The saturation field of the Hubbard model on a two-dimensional net with triangles, 7-rings and four sites per cell

Spin-½ electrons move on an infinite two-dimensional lattice with sites A, B, C and D in each cell. Each cell's bonds, with the far end's cell offset in brackets, are of five types:
  α: A–B
  β: A–C, A–D
  γ: B–C, B–D
  δ: C–D
  ζ: B–C(0,1), D–B(1,1)
Coordination numbers are 3 for A, 5 for B, and 4 for C and D.

  H = −Σ_bonds t T_ij + Σ_sites U d_i,

with T_ij = Σ_σ (c†_iσ c_jσ + h.c.), n_i = n_i↑ + n_i↓ and d_i = n_i↑ n_i↓. Here t = 1 and U = 2. There is n = 1 electron per site. A field adds −ω times the total Sᶻ. What is the least ω = ω_c at which the state with all spins up is a ground state?

Bounds are rounded outwards (lower ones down, upper ones up), and Lanczos's values of Δ up. Percentages come from the printed bounds.

A lower bound on ω_c. The polarized state cannot hop, and is an eigenstate of H with energy 0 per site. If one flipped spin changes H by Δ, a dilute gas of them wins for ω < −Δ. Apply 2 S⁻_B − S⁻_C − S⁻_D, summed over the cells R with phase exp(ik·R) at k = (0, 0). Lanczos's recursion from this state has the diagonal elements 0, 2, 2, 2, ≈1.9995 and squared couplings 14, 272/21, 60899/5712, ≈7.5611. Numbers marked ≈ are rounded from exact fractions, which the later steps use. Two vectors give Δ = 1 − √(1 + 14) ≤ −2.8729, and further ones −3.8501, −4.2092 and −4.3115.
A larger basis has every configuration, up to translation, that H reaches in a few steps from a flip within one site. With 104 of them, the lowest Δ is about −4.283 at k = (0, 0), −4.284 at (0, π/6), −4.207 at (0, π/2), −3.758 at (0, π), −4.218 at (2π/3, −2π/3), −3.930 at (2π/3, 2π/3), −4.195 at (π, 0) and −4.066 at (π, π/2). At k = (0, π/6), the best of 144 values scanned, the proved bounds are:
steps | configurations | ω_c is at least
1 | 20 | 3.2692
2 | 46 | 4.0052
3 | 104 | 4.2840
4 | 168 | 4.3960
6 | 364 | 4.4875
9 | 804 | 4.5243
The flip can also fall apart. A hole at k = (0, π/6) changes H by at most −2.4056, and a distant down electron at k = (0, 0) by at most −2.0996, so ω_c ≥ 4.5052, which is no better.

An upper bound. Spread the terms of one cell of H − ωSᶻ − μ Σ n_i over equivalent places in a cluster operator h, or in several (I, II, …). The whole is then a positive sum of symmetric copies of these, so if all spins up is lowest in each, it is an exact ground state. The table has the least ω for which this was proved, with each type of term's total shared equally and with the shares optimized. In equal sharing, each of several clusters counts once for every symmetric copy that it has per cell. The equivalent sites are C ~ D. Sites are named by position, so B10 is site B of cell (1,0).
row | sites | bonds | equal weights | optimized | excess over 4.5243 | seconds
(a) | A00 B00 C00; B00 C01 D01 | 1α 1β 1γ; 1δ 1ζ | 7.492 | 6.278 | 39% | 0.2
(b) | A00 B00 C00 D00; A00 B00 D00 C01 | 1α 2β 2γ 1δ; 1α 1β 1γ 1ζ | 6.910 | 5.263 | 16% | 0.4
(c) | A00 B00 C00 D00; A00 C00 D00 B11 | 1α 2β 2γ 1δ; 2β 1δ 1ζ | 9.292 | 5.275 | 17% | 0.5
(d) | A00 B00 C00 D00 C01 | 1α 2β 2γ 1δ 1ζ | 5.508 | 5.111 | 13% | 0.2
(e) | A00 B00 C00 D00 B11 | 1α 2β 2γ 1δ 1ζ | 6.042 | 5.076 | 12% | 0.3
(f) | D00 A11 B11 C11 D11 C12 | 1α 2β 2γ 1δ 2ζ | 5.428 | 5.019 | 11% | 0.6
(g) | B00 A01 B01 C01 D01 B12 | 1α 2β 2γ 1δ 2ζ | 5.604 | 4.978 | 10% | 0.6
(h) | A00 B00 C00 D00 A01 C01 D01 | 1α 4β 2γ 2δ 1ζ | 6.639 | 5.083 | 12% | 2
(i) | D00 B10 A11 B11 C11 D11 C12 | 1α 2β 2γ 1δ 3ζ | 6.927 | 4.935 | 9.1% | 2

Row (a), with sites numbered from 1 as listed, has bonds α 12, β 13, γ 23 in I and δ 23, ζ 12 in II. At ω = 6.28 and μ = 0.548, take
  h on I = −T_12 − 2 T_13 − 2 T_23 + 2 d_1 + 0.352 d_2 + 0.902 d_3 − 0.548 n_1 + 0.077 n_2 − 0.092 n_3 − 6.28 Sᶻ_1 − 3.587 Sᶻ_2 − 6.046 Sᶻ_3.
  h on II = −T_23 − 2 T_12 + 1.648 d_1 + 2.956 d_2 + 0.142 d_3 − 0.625 n_1 − 1.131 n_2 + 0.127 n_3 − 2.693 Sᶻ_1 − 5.015 Sᶻ_2 − 1.499 Sᶻ_3.
All spins up has −8.5195 and −6.2325. With Sᶻ lower by ½, 1, 3/2, … the lowest levels exceed that by about 0.001, 0.002, 1.58, 5.16, 10.71, 15.91 on I; 0.0007, 0.002, 0.76, 1.70, 5.88, 9.21 on II. So ω_c ≤ 6.28. The table's 6.278 has a separate certificate, not shown, with less rounded coefficients.

Row (d) has bonds α 12, β 13 14, γ 23 24, δ 34, ζ 25. At ω = 5.12 and μ = 0.447, take
  h = −T_12 − 2(T_13 + T_14)/2 − 2(T_23 + T_24)/2 − T_34 − 2 T_25 + 2 d_1 + 2 d_2 + 2.244(d_3 + d_4)/2 + 1.756 d_5 − 0.447 n_1 − 0.447 n_2 + 0.397(n_3 + n_4)/2 − 1.291 n_5 − 5.12 Sᶻ_1 − 5.12 Sᶻ_2 − 6.066(Sᶻ_3 + Sᶻ_4)/2 − 4.174 Sᶻ_5.
All spins up has −12.028. The levels exceed that by about 0.004, 0.007, 0.10, 1.22, 2.32, 5.21, 8.17, 11.41, 16.23, 20.48. So ω_c ≤ 5.12. The table's 5.111 has a separate certificate.

Row (f) has bonds α 23, β 24 25, γ 34 35, δ 45, ζ 13 36. At ω = 5.02 and μ = 0.369, take
  h = −T_23 − 2(T_24 + T_25)/2 − 2(T_34 + T_35)/2 − T_45 − 2(T_13 + T_36)/2 + 2 d_2 + 2 d_3 + 1.602(d_1 + d_6)/2 + 2.398(d_4 + d_5)/2 − 0.369 n_2 − 0.369 n_3 − 1.275(n_1 + n_6)/2 + 0.537(n_4 + n_5)/2 − 5.02 Sᶻ_2 − 5.02 Sᶻ_3 − 3.98(Sᶻ_1 + Sᶻ_6)/2 − 6.06(Sᶻ_4 + Sᶻ_5)/2.
All spins up has −11.516. The levels exceed that by about 0.03, 0.0006, 0.03, 0.86, 1.64, 2.63, 3.50, 5.69, 8.63, 12.02, 16.34, 20.08. So ω_c ≤ 5.02. The table's 5.019 has a separate certificate.

Row (g) has bonds α 23, β 24 25, γ 34 35, δ 45, ζ 14 56. At ω = 4.98 and μ = 0.291, take
  h = −T_23 − 2(T_24 + T_25)/2 − 2(T_34 + T_35)/2 − T_45 − 2(T_14 + T_56)/2 + 2 d_2 + 0.655(d_1 + d_6)/2 + 1.345 d_3 + 4(d_4 + d_5)/2 − 0.291 n_2 − 0.279(n_1 + n_6)/2 − 0.012 n_3 − 0.582(n_4 + n_5)/2 − 4.98 Sᶻ_2 − 2.42(Sᶻ_1 + Sᶻ_6)/2 − 2.56 Sᶻ_3 − 9.96(Sᶻ_4 + Sᶻ_5)/2.
All spins up has −11.124. The levels exceed that by about 0.05, 0.001, 0.002, 0.36, 0.88, 1.58, 3.23, 5.24, 8.14, 11.95, 16.15, 19.92. So ω_c ≤ 4.98. The table's 4.978 has a separate certificate.

Row (i) is best, and equal weights reach only 5.428. Result: 4.5243 ≤ ω_c ≤ 4.935. So no larger complex can lie more than 0.4107 per flip below the best of the trial states. The upper bound comes from row (i), by a separate certificate that is not shown.